A moment hierarchy for spins 3/2 on a triangulated polyhedron with 11 vertices

All 11 sites have spin s = 3/2. H = Σ J Sᵢ·Sⱼ over 27 bonds:
J = 1 on the path 1–2–…–11, 1–3, 1–9, 1–11, 2–6, 2–11, 3–5, 3–6, 3–9, 4–8, 4–9, 5–8, 6–8, 6–11, 7–10, 7–11, 8–10, 9–11
It has 4,194,304 states and 12 site symmetries. Enclose its ground-state energy E₀.

Bounds are rounded outwards (lower ones down, upper ones up). Gaps and percentages come from the printed bounds.

Luttinger–Tisza. As a matrix, J + diag(μ) ⪰ 0 for μ = 2 on {1,2,4,5,7,10} and 3 on {3,6,8,9,11}. Then H + ½Σ μSᵢ² is a sum of squares, and E₀ ≥ −½Σ μ s(s+1) = −½(6×2×3.75 + 5×3×3.75) ≥ −50.625. With s² instead, unentangled states have ⟨H⟩ ≥ −30.375.

Or split H into solvable pieces and their symmetry images, and add up the minima. S(A) sums the spins on the sites A:
  0.25 S(1,2,3)² ≥ 0.25×(1/2)×(3/2) = 0.1875; likewise S(1,2,11)², S(3,4,5)², S(4,5,8)², S(7,8,10)² and S(7,10,11)²
  0.25 S(1,3,9)² ≥ 0.25×(1/2)×(3/2) = 0.1875 [12 images]
Pairs in several pieces get their full J: 2×0.5 = 1 on 1–2, 1–3, 1–9, 3–6 (and pairs equivalent by symmetry). Subtract the squares' s(s+1) terms, 13.5×3.75 = 50.625. So E₀ ≥ 6×0.1875 + 12×0.1875 − 50.625 = −47.25. Luttinger–Tisza's optimum would make 0.25 S(1,2,3)² ≈ 0.00, below its minimum.

From above, couple spins of sizes a and b to c (a ⊗ b → c), step by step. In a coupled state Sᵢ acts as gᵢS(A) (projection theorem), with g = 1 at first. Joining A to B adds the energy K times the product S(A)·S(B), where K = Σ J gᵢgⱼ over the bonds between them:
  Align S(1,4,6,10) to 6: g = 1/4.
  Align S(2,5,7,9) to 6: g = 1/4.
  Align S(3,8,11) to 9/2: g = 1/3.
  S(1,4,6,10) with S(2,5,7,9), 6 ⊗ 6 → 6: product (42 − 42 − 42)/2 = −21, K = 9×1×(1/4)×(1/4) = 0.5625, energy −11.8125; g scales by 1/2 and 1/2.
  S(1,2,4,5,6,7,9,10) with S(3,8,11), 6 ⊗ 9/2 → 3/2: product (3.75 − 42 − 24.75)/2 = −31.5, K = 18×1×(1/8)×(1/3) = 0.75, energy −23.625.
So E₀ ≤ −11.8125 − 23.625 = −35.4375, with S = 3/2.

Matrix-product states of spin 1/2 keeping 10, 30, 100 and 300 multiplets (4 s) certify E₀ ≤ −36.111, −36.852, −36.940 and −36.941. From below, minimize ⟨H⟩ over moments that obey ⟨O†O⟩ ≥ 0 for O in a growing span of operators, and two commutator conditions that any ground state meets. Quadratics are Sᵢ·Sⱼ, Sᵢ×Sⱼ and the symmetric traceless tensors SᵢᵃSⱼᵇ (also with i = j). Gaps are relative to the best trial energy, −36.941:
  the identity and the 11 spins, which is Luttinger–Tisza with the best μ (10 moments, <0.1 s): E₀ ≥ −50.625, gap 37%
  + quadratics on the 27 bonds (121 moments, 0.1 s): E₀ ≥ −38.831, gap 5.1%
  + quadratics on all 55 pairs (181 moments, 0.3 s): E₀ ≥ −37.502, gap 1.5%
  + ⟨[H, Sᵢ·Sⱼ×Sₖ]⟩ = 0 (181 moments, 0.2 s): E₀ ≥ −37.497, gap 1.5%
  + ⟨[O†, [H, O]]⟩ ≥ 0 (181 moments, 0.8 s): E₀ ≥ −37.438, gap 1.3%
  + Sᵢ(Sⱼ·Sₖ) and Sᵢ·Sⱼ×Sₖ on connected sites (1786 moments, 7 s): E₀ ≥ −37.049, gap 0.29%
So −3.3681 ≤ E₀/11 ≤ −3.3582. Entanglement gains at least −30.375 + 36.941 = 6.566, and the enclosure's width, 0.108, is 1.6% of that.

The quadratics gain 13.123 in reaching −37.502. That bound falls to −38.977 (11% of the gain lost) without Sᵢ·Sⱼ, falls to −46.218 (66% of the gain lost) without Sᵢ×Sⱼ and barely changes without the tensors.

Uncertified mean ⟨Sᵢ·Sⱼ⟩ in the last relaxation (trial state in brackets), for 45 of the 55 pairs:
  distance 1: −1.83 (−1.99) on 3 pairs like 1–2, −1.23 (−1.15) on 12 pairs like 1–3, −1.56 (−1.65) on 6 pairs like 1–9, −1.24 (−1.22) on 6 pairs like 3–6
  distance 2: 2.03 (2.03) on 6 pairs like 1–4, −1.24 (−1.38) on 6 pairs like 1–5, 2.10 (2.10) on 6 pairs like 1–6
The pieces' gap of 28% arises as the trial state's unrounded correlations give 0.25 S(1,2,3)² ≈ 0.67 against 0.1875 and 0.25 S(1,3,9)² ≈ 0.81 against 0.1875.

With ⟨H⟩ at most the trial energy, quadratics and commutators certify that in any ground state ⟨Sᵢ·Sⱼ⟩, averaged over the 12 pairs like 1–3, is in [−1.61, −0.92], out of [−3.75, 2.25]. Likewise S(S+1) ≤ 7.3, so the total spin is at most 3/2.